Classical spins with off-diagonal and single-ion terms on the square lattice, with J₁, Γ₂ and A

The infinite square lattice consists of the integer points (x, y), with metric R² = x² + y². Each site has a classical unit vector S in three dimensions, and each pair of class 1 has the energy J₁ S·S′ and each pair of class 2 has the energy −Γ₂ n_αn_β(S_αS′_β + S_βS′_α). For the separation (x, y) from S to S′, n is the shortest integer vector along (x, y, 0), and α, β are the axes on which n is not zero. Each site adds A S_z².

class | R² | example | pairs per site
1 | 1 | (0,0) to (1,0) | 2
2 | 2 | (0,0) to (1,1) | 2

Bound the ground-state energy per site, E₀, for (J₁, Γ₂, A) = (1, −3, −1), (3, −3, 2), (6, 2, 3) and (−1, −1, 3).

Decimal bounds are rounded outwards (lower ones down, upper ones up). Gaps come from the printed bounds.

The Luttinger–Tisza method relaxes |S| = 1 on every site to ⟨|S|²⟩ = 1 on average. The energy is then a quadratic form in Fourier modes, so E₀ ≥ min λ(k), where λ is the lowest eigenvalue of Λ = ½ Σ M e^(ik·r), summed over the separations r, with M the matrix of a bond S·MS′ (and twice the single-ion matrix at r = 0). Here k·r = ux + vy. The nonzero upper entries are
Λ(x,x) = Λ(y,y) = J₁(cos u + cos v)
Λ(x,y) = 2Γ₂ sin u sin v
Λ(z,z) = J₁(cos u + cos v) + A

Symmetric points of the zone, with some exact eigenvalues, are:
k₁ = (0°, 0°): 2J₁ (×2), 2J₁ + A
k₂ = (180°, 0°): 0 (×2), A
k₃ = (180°, 180°): −2J₁ (×2), A − 2J₁

For (1, −3, −1), the largest singular value of M is 1 in class 1 and 3 in class 2, and the single-ion term is at least −1, so term by term E₀ ≥ −2·1 − 2·3 − 1 = −9.
In floating point, λ = 1, −1, −3 at the symmetric points. The least found is −37/6, at k = (99.6°, 99.6°). A grid of N steps along each reciprocal period misses at most B(2π/N)²/8, where B sums bounds on Λ's second derivatives in those phases. With B = 14, the grids N = 8, 64, 8192 (refined only where needed, in interval arithmetic) have the least λ = −6, −6.1618, −6.16667, and so prove E₀ ≥ −7.08, −6.179, −6.1667. The eigenvector there is linearly polarized.
Coplanar spins, optimized in the 36-site cell with periods (4,0), (2,9) (directions not listed), have energies per site, coupling by coupling, of (−0.1736, −5.9088, 0) and E ≤ −6.0824. So −6.1667 ≤ E₀ ≤ −6.0824. Relative to the size of the upper bound, the gaps were 48% (terms) and 1.4% (Luttinger–Tisza).

For (3, −3, 2), the largest singular value of M is 3 in class 1 and 3 in class 2, and the single-ion term is at least 0, so term by term E₀ ≥ −2·3 − 2·3 = −12.
Here λ = 6, 0, −6 at the symmetric points. The least found is −15/2, at k = (120°, 120°). With B = 18, the grids N = 8, 64, 8192 have the least λ = −7.2426, −7.4951, −7.5000, and so prove E₀ ≥ −8.7, −7.517, −7.5001. The eigenvector there is linearly polarized.
Coplanar spins, optimized in the 9-site cell with periods (3,0), (0,3) (directions not listed), have energies (−2.62957, −4.16732, 0) and E ≤ −6.7968. So −7.5001 ≤ E₀ ≤ −6.7968. The gaps were 77% (terms) and 10% (Luttinger–Tisza).

For (6, 2, 3), the largest singular value of M is 6 in class 1 and 2 in class 2, and the single-ion term is at least 0, so term by term E₀ ≥ −2·6 − 2·2 = −16.
Here λ = 12, 0, −12 at the symmetric points. The least found is −12, at k₃. With B = 20, the grids N = 8, 64, 8192 each have the least λ = −12, and so prove E₀ ≥ −13.6, −12.025, −12.0001.
Collinear spins with periods (1,1), (1,−1), pointing along [0,−1,0] at (0,0); [0,1,0] at (1,0), have energies (−12, 0, 0) and E = −12. So −12.0001 ≤ E₀ ≤ −12. The gaps were 33% (terms) and 0.00083% (Luttinger–Tisza, all from the grid and rounding).

For (−1, −1, 3), the largest singular value of M is 1 in class 1 and 1 in class 2, and the single-ion term is at least 0, so term by term E₀ ≥ −2·1 − 2·1 = −4.
Here λ = −2, 0, 2 at the symmetric points. The least found is −5/2, at k = (60°, 60°). With B = 6, the grids N = 8, 64, 8192 have the least λ = −2.4142, −2.49836, −5/2, and so prove E₀ ≥ −2.88, −2.5056, −2.5001. The eigenvector there is linearly polarized.
Coplanar spins, optimized in the 18-site cell with periods (3,3), (3,−3) (directions not listed), have energies (−0.8765, −1.3891, 0) and E ≤ −2.2656. So −2.5001 ≤ E₀ ≤ −2.2656. The gaps were 77% (terms) and 10% (Luttinger–Tisza).